Bose–Bose mixture on the maple-leaf lattice at filling 1/2 + 1/2

Each site of the infinite maple-leaf lattice (the 3.3.3.3.6 tiling, whose bonds form disjoint hexagons, disjoint triangles and dimers) holds any number of bosons a and b, with n = n_a + n_b. A site has 2 hexagon bonds, 2 triangle bonds and 1 dimer bond.
H = −Σ_hexagon K_ij − 2 Σ_triangle K_ij − Σ_dimer K_ij + Σ u_i, with K_ij = a_i†a_j + b_i†b_j + h.c. and u = 8n_a(n_a − 1) + 16n_b(n_b − 1) + 24n_a n_b.
Bound e, the lowest energy per site at mean density ⟨n_a⟩ = 1/2 and ⟨n_b⟩ = 1/2.

Bounds and percentage ranges are rounded outwards (lower ends down, upper ends up), and the tail's coefficients down. Gaps and other percentages come from the printed numbers.

Anderson's bound writes H as a sum of overlapping cluster Hamiltonians h, each at least its lowest level. A chemical potential handles the density: replacing u by v = u − 0.31n_a − 1.74n_b shifts e by −1.025. Each h conserves N = Σ n, so small N can be diagonalized (levels at or near the minimum are rounded down, to certified floors). For the tail of large N, h is bounded by a sum of one-site floors, since ±K_ij ≤ n_i + n_j, and minimizing over the composition gives u ≥ 8n² − 8n_a − 16n_b. Of the coefficients of n_a and n_b, the lower is used for n.
A hexagon bond has h = −K₁₂ + (1/7)(v₁ + v₂). On |a, b⟩, |ab, 0⟩ (symmetrized) it is [−41/140, −2; −2, 439/140]. For N = 0…5 the lowest levels, with their (N_a, N_b), are 0, −1.2486 (0, 1), −1.2493 (2, 0), −0.276 (3, 0), 1.769 (4, 0), 4.953 (5, 0). For whole n the floor is (8/7)n² − 3.5343n ≥ 3n − 9.3172 on each end, so h ≥ 3N − 18.6344, which is at least −0.6344 from N = 6 on.
A triangle bond has 2 times the h of a hexagon bond.
A dimer bond has the same h as a hexagon bond.
So e ≥ 1.025 − 1.2493 − 2.4986 + 1/2 × (−1.2493) ≥ −3.348.

Trial states bound e from above. The best Gutzwiller product of one-site states that was found without phase separation has probabilities P(0), P(1), … ≈ 0.127, 0.749, 0.120, 0.004, <0.001, … with |⟨a⟩| = 0.57 and |⟨b⟩| = 0.49. From its unrounded amplitudes, on-site energy 2.7745 and hopping −3.9662 give e ≤ −1.191. Products of clusters of 2 sites, holding 1/6 of the hexagon bonds and 1/3 of the triangle bonds, give −1.257. Those of 3 sites, holding all the triangle bonds, give −1.415. Separating the species, each at density 1, in a cluster product and a Mott state dressed with particle–hole pairs, gives 1/2 × (−2.399) + 1/2 × (−0.643), or e ≤ −1.521.

In the table, a cluster's bonds first have equal weights within a class, each with its share of its ends. Then each u, n_a, n_b and bond gets its own weight. The chemical potential is optimized for every entry. Sectors up to the listed N (lower for a row's smaller clusters) are certified one by one, on symmetric states, which hold the lowest level by Perron–Frobenius. Gaps from the reweighted bounds to −1.521 are relative to T = 3.27, the size of the retained hopping energy in the phase-separated state.
clusters | sites | N ≤ | states in the largest sector | e ≥ (equal) | e ≥ (reweighted) | gap | seconds
bonds | 2, 2, 2 | 18 | 50 | −3.347 | −3.347 | 56% | 2
pairs of adjacent bonds of one class + dimer bonds | 3, 3, 2 | 10 | 225 | −2.824 | −2.762 | 38% | 2
triangles | 3, 3 | 10 | 441 | −2.646 | −2.630 | 34% | 2
two triangles on one bond | 4, 4 | 15 | 19800 | −2.340 | −2.310 | 24% | 110

Once averaged over the lattice's symmetries, a state has the same ⟨n⟩, ⟨u⟩ and ⟨K⟩ throughout each class, and reweighting exploits that. The optimum of the equally weighted two triangles on one bond has these uncertified averages:
part | averages | its best share of the class's u or K
α: 2 sites of degree 3 | ⟨n⟩ = 1.00, ⟨u⟩ = 2.20 | 0.18
β: 2 sites of degree 2 | ⟨n⟩ = 1.00, ⟨u⟩ = 2.05 | 0.08
2 hexagon bonds α–β | ⟨K⟩ = 1.27 | 0.34
1 dimer bond α–α | ⟨K⟩ = 1.26 | 0.44
2 triangle bonds α–β | ⟨K⟩ = 1.32 | 0.16
γ: 1 site of degree 2 | ⟨n⟩ = 1.00, ⟨u⟩ = 1.85 | 0.10
δ: 1 site of degree 3 | ⟨n⟩ = 1.00, ⟨u⟩ = 2.22 | 0.35
ε: 1 site of degree 3 | ⟨n⟩ = 1.00, ⟨u⟩ = 2.19 | 0.19
ζ: 1 site of degree 2 | ⟨n⟩ = 1.00, ⟨u⟩ = 2.08 | 0.10
1 hexagon bond γ–δ | ⟨K⟩ = 1.24 | 0.66
1 dimer bond γ–ε | ⟨K⟩ = 1.19 | 0.56
1 triangle bond δ–ε | ⟨K⟩ = 1.28 | 0.37
1 triangle bond δ–ζ | ⟨K⟩ = 1.28 | 0.31
1 triangle bond ε–ζ | ⟨K⟩ = 1.29 | 0.16
After reweighting, ⟨u⟩ = 2.13 on sites, ⟨K⟩ = 1.28 on hexagon bonds, ⟨K⟩ = 1.25 on dimer bonds and ⟨K⟩ = 1.27 on triangle bonds. Leaving the weights of n, of u or of the bonds unoptimized gives −2.337, −2.335 or −2.324. With all weights free, also making equivalent sites agree on every P(n) up to n = 4 gives −2.306. Thus −2.306 ≤ e ≤ −1.521, and the Gutzwiller bound is too high by 10% to 35% of T.

With the hopping scaled by s, using reweighted triangles:
s | e ≥ | Gutzwiller e ≤
1/4 | −0.163 | 0.000
1/2 | −0.687 | 0.000
3/4 | −1.539 | −0.353
5/4 | −3.889 | −2.289
3/2 | −5.264 | −3.542
2 | −8.239 | −6.320
As e is concave in s, the true hopping energy at s = 1 is at least (−8.239 + 1.521)/1 = −6.718 and at most (−1.521 + 0.163)/0.75 < −1.810.